Ground state of 6 logarithmic charges on the half-line x > −3 beside 2 fixed charges

6 classical unit charges move on the half-line x > −3, with the pair energy −ln|x − x′|. Each also has the energy U(x) = x − (1/2) ln|x + 3| − (3/2) ln|x|, from a uniform field, a charge 1/2 fixed at −3 and a charge 3/2 fixed at 0. Find the lowest energy E₀, and how many charges lie on each side of 0.

Bounds, including the cost of any other n, are rounded outwards (lower ones down, upper ones up). Gaps come from the printed bounds.

With the order fixed, and the number n of charges left of 0, every term is convex, so the energy lies above its tangent plane and a stationary point is that sector's minimum. Following Stieltjes, let y = Π(x − x_i). The force on x_i from the other mobile charges is y″/(2y′), and must equal U′ = 1 − (1/2)/(x + 3) − (3/2)/x. So (x² + 3x)y″ + (−2x² − 2x + 9)y′ vanishes at all 6 zeros of y, and is a multiple of y. The leading power fixes the factor as −12x + λ, with λ still free.

Moving −12xy to the left leaves a tridiagonal eigenvalue problem for λ:
1 ↦ 12x
x ↦ 10x² − 2x + 9
x² ↦ 8x³ − 2x² + 24x
x³ ↦ 6x⁴ + 45x²
x⁴ ↦ 4x⁵ + 4x⁴ + 72x³
x⁵ ↦ 2x⁶ + 10x⁵ + 105x⁴
x⁶ ↦ 18x⁶ + 144x⁵
The leading minors of λ minus this matrix, by the three-term recursion, are
λ
λ² + 2λ − 108
λ³ + 4λ² − 344λ − 216
λ⁴ + 4λ³ − 704λ² − 936λ + 38880
λ⁵ − 1152λ³ + 152λ² + 191232λ − 62208
λ⁶ − 10λ⁵ − 1572λ⁴ + 9992λ³ + 485392λ² − 1581408λ − 15707520
λ⁷ − 28λ⁶ − 1680λ⁵ + 38288λ⁴ + 637312λ³ − 10362240λ² − 42316992λ + 300651264

The last has 7 real roots. Each gives a y with a different n, as isolating its zeros in interval arithmetic shows, so every sector is covered. Σx and E use the unrounded zeros.
λ | Σx | zeros | n | E, at least
−32.959 | 25.48 | 0.49, 1.328, 2.574, 4.303, 6.674, 10.111 | 0 | −8.4093
−19.188 | 18.594 | −2.791, 0.714, 1.877, 3.561, 5.906, 9.327 | 1 | −17.3148
−6.894 | 12.447 | −2.87, −2.277, 1.132, 2.79, 5.127, 8.545 | 2 | −22.5058
4.165 | 6.918 | −2.903, −2.48, −1.679, 1.926, 4.305, 7.748 | 3 | −24.627702
15.001 | 1.499 | −2.922, −2.588, −1.986, −1.13, 3.291, 6.835 | 4 | −24.0017
27.007 | −4.503 | −2.936, −2.663, −2.182, −1.517, −0.742, 5.537 | 5 | −20.5502
40.868 | −11.434 | −2.947, −2.722, −2.327, −1.785, −1.146, −0.507 | 6 | −13.8541
Each sector attains its E, so −24.627702 ≤ E₀ ≤ −24.627701, with n = 3. Any other n costs at least 0.62 more. For n = 3, y ≈ x⁶ − 6.918x⁵ − 25.91x⁴ + 120.3x³ + 295.8x² − 359.2x − 776.2.

Cluster bounds, for comparison. Averaging over all subsets of m charges, E is 30/(m(m − 1)) times the mean energy of a subset in the weaker field tU, with t = (m − 1)/5. The same equation gives a subset's minimum. The last column is the gap per pair, relative to the unit coupling.
m | t | best positions | minimum | factor | lower bound | gap
2 | 1/5 | −2.771, 5.04 | −2.45376 | 15 | −36.807 | 81%
3 | 2/5 | −2.868, −1.586, 5.383 | −5.93701 | 5 | −29.686 | 34%
4 | 3/5 | −2.87, −1.965, 2.497, 6.931 | −10.99866 | 5/2 | −27.497 | 19%
5 | 4/5 | −2.903, −2.397, −1.438, 2.967, 6.885 | −17.15159 | 3/2 | −25.728 | 7.3%